A four-state model of the O–H′ midpoint density in trans-HNOH⁺, bounded by hand

HNOH⁺ is a chain H–N–O–H′ with dihedral angle τ (0° is cis), with z pointing from N to O and H in the yz plane on the +y side. It has N–H = 1.05 Å, N–O = 1.22 Å, O–H′ = 1.01 Å, ∠HNO = 106°, ∠H′ON = 111° and τ = 180°. Take the Coulomb Hamiltonian Ĥ of 8 electrons (8 more are frozen) in 8 orbitals: 5a′² 6a′² 1a″² 7a′² of Hartree–Fock (RHF) in cc-pVDZ, and the 4 virtual combinations closest to the STO-3G space. A is the O–H′ midpoint density, the density of all electrons halfway between those nuclei (in a₀⁻³).

Keep only the RHF determinant Φ and the normalized parts 1a″² → 2a″² of ĤΦ, 6a′ → 8a′ of AΦ and 6a′ 1a″ → 2a″ 10a′ of ĤΦ. In that order, rounding defines a finite model. With rows separated by semicolons, the energy above Φ's, in 0.01 Eh, is
H = [0, 16, 0, 19; 16, 96, 0, 18; 0, 0, 90, 4; 19, 18, 4, 158],
and A = 0.54627 + 0.001B, with
B = [0, 0, 74, 0; 0, 0, 0, 0; 74, 0, −38, 0; 0, 0, 0, −72].
Enclose ⟨B⟩ in the lowest eigenvector ψ of H, whose eigenvalue is E₀. Bounds are rounded outwards.

The bounds on s² and 2sΔ, and the second proof's energy U, are rounded up before they are used. Widths and the percentage come from the printed numbers.

Without its first row and column, H has Gershgorin discs that start at 96 − 18 = 78, 90 − 4 = 86 and 158 − 18 − 4 = 136. By interlacing, its second eigenvalue is at least β = 78. The discs of B give −112 ≤ B ≤ 74. A trial vector with mean energy U and variance σ² is within an angle of ψ whose sine s obeys s² ≤ σ²/(σ² + (β − U)²). If B has mean b and variance Δ² in it, splitting ψ along and across it gives b − 2sΔ − s²(b + 112) ≤ ⟨B⟩ ≤ b + 2sΔ + s²(74 − b).

Φ itself has U = b = 0, σ² = 16² + 19² = 617 and Δ² = 74² = 5476. So s² ≤ 617/(617 + 78²) ≈ 0.0921, 2sΔ ≤ 45.0, and ⟨B⟩ lies in [−56, 52].

First-order perturbation theory gives (1, −16/96, 0/90, −19/158), and 20 times that rounds to v = (20, −3, 0, −2). Then v·v = 413, Hv = (−86, −4, −8, 10) and Bv = (0, 0, 1480, 144), so U = −1728/413 ≈ −4.184019, σ² = 7576/413 − U² ≈ 0.83781, b = −288/413 ≈ −0.697 and Δ² = 2211136/413 − b² ≈ 5353. So s² ≤ 0.83781/(0.83781 + 82.184²) ≈ 0.000125, 2sΔ ≤ 1.64, and ⟨B⟩ lies in [−2.4, 1.0].

Correcting each entry but the first by its residual over H_ii − U gives (20, −3 + 16.6/100.2, 8/94.2, −2 − 1.6/162.2), and 5 times that rounds to v = (100, −14, 0, −10). Then v·v = 10296, Hv = (−414, 76, −40, 68) and Bv = (0, 0, 7400, 720), so U = −43144/10296 ≈ −4.190365, σ² = 183396/10296 − U² ≈ 0.25319, b = −7200/10296 ≈ −0.699 and Δ² = 55278400/10296 − b² ≈ 5368. So s² ≤ 0.25319/(0.25319 + 82.19²) ≈ 3.75×10⁻⁵, 2sΔ ≤ 0.898, and ⟨B⟩ lies in [−1.7, 0.3].

A second proof needs no gap. If H + λB − L is positive, its mean in ψ gives λ⟨B⟩ ≥ L − E₀ ≥ L − U, with U = −4.1903 from the last v. Each L is just under the lowest eigenvalue of H + λB, found numerically, at the best of 12 round λ of each sign. For λ = 0.005 and L = −4.1947 that matrix is [4.1947, 16, 0.37, 19; 16, 100.1947, 0, 18; 0.37, 0, 94.0047, 4; 19, 18, 4, 161.8347]. Eliminating from the last row up, exactly but shown rounded, leaves [1.96403, 13.88673, −0.09961; 13.88673, 98.19266, −0.4449; −0.09961, −0.4449, 93.90583], then [1.96392, 13.88626; 13.88626, 98.19055], and finally 1.96392 − 13.88626²/98.19055 ≈ 0.0001. All pivots are positive, so ⟨B⟩ ≥ (−4.1947 + 4.1903)/0.005 = −0.88.

For λ = −0.005 and L = −4.1937 that matrix is [4.1937, 16, −0.37, 19; 16, 100.1937, 0, 18; −0.37, 0, 94.3837, 4; 19, 18, 4, 162.5537]. Eliminating from the last row up, exactly but shown rounded, leaves [1.9729, 13.89608, −0.83754; 13.89608, 98.20051, −0.44293; −0.83754, −0.44293, 94.28527], then [1.96546, 13.89215; 13.89215, 98.19843], and finally 1.96546 − 13.89215²/98.19843 ≈ 0.0001. All pivots are positive, so ⟨B⟩ ≤ (−4.1937 + 4.1903)/(−0.005) = 0.68.

The second proof's interval is 1.3 times narrower than the first proof's best. Together they put ⟨B⟩ in [−0.88, 0.3], and this model's ⟨A⟩ in [0.54539, 0.54657] a₀⁻³. Diagonalization (uncertified) gives E₀ = −4.1927, a second eigenvalue of 89.3 against β = 78, and ⟨B⟩ = −0.102, of whose size the width is 1160%. With all ¹A′ states of these orbitals, ⟨A⟩ would be 0.5437; the bounds cover neither the truncation nor the rounding.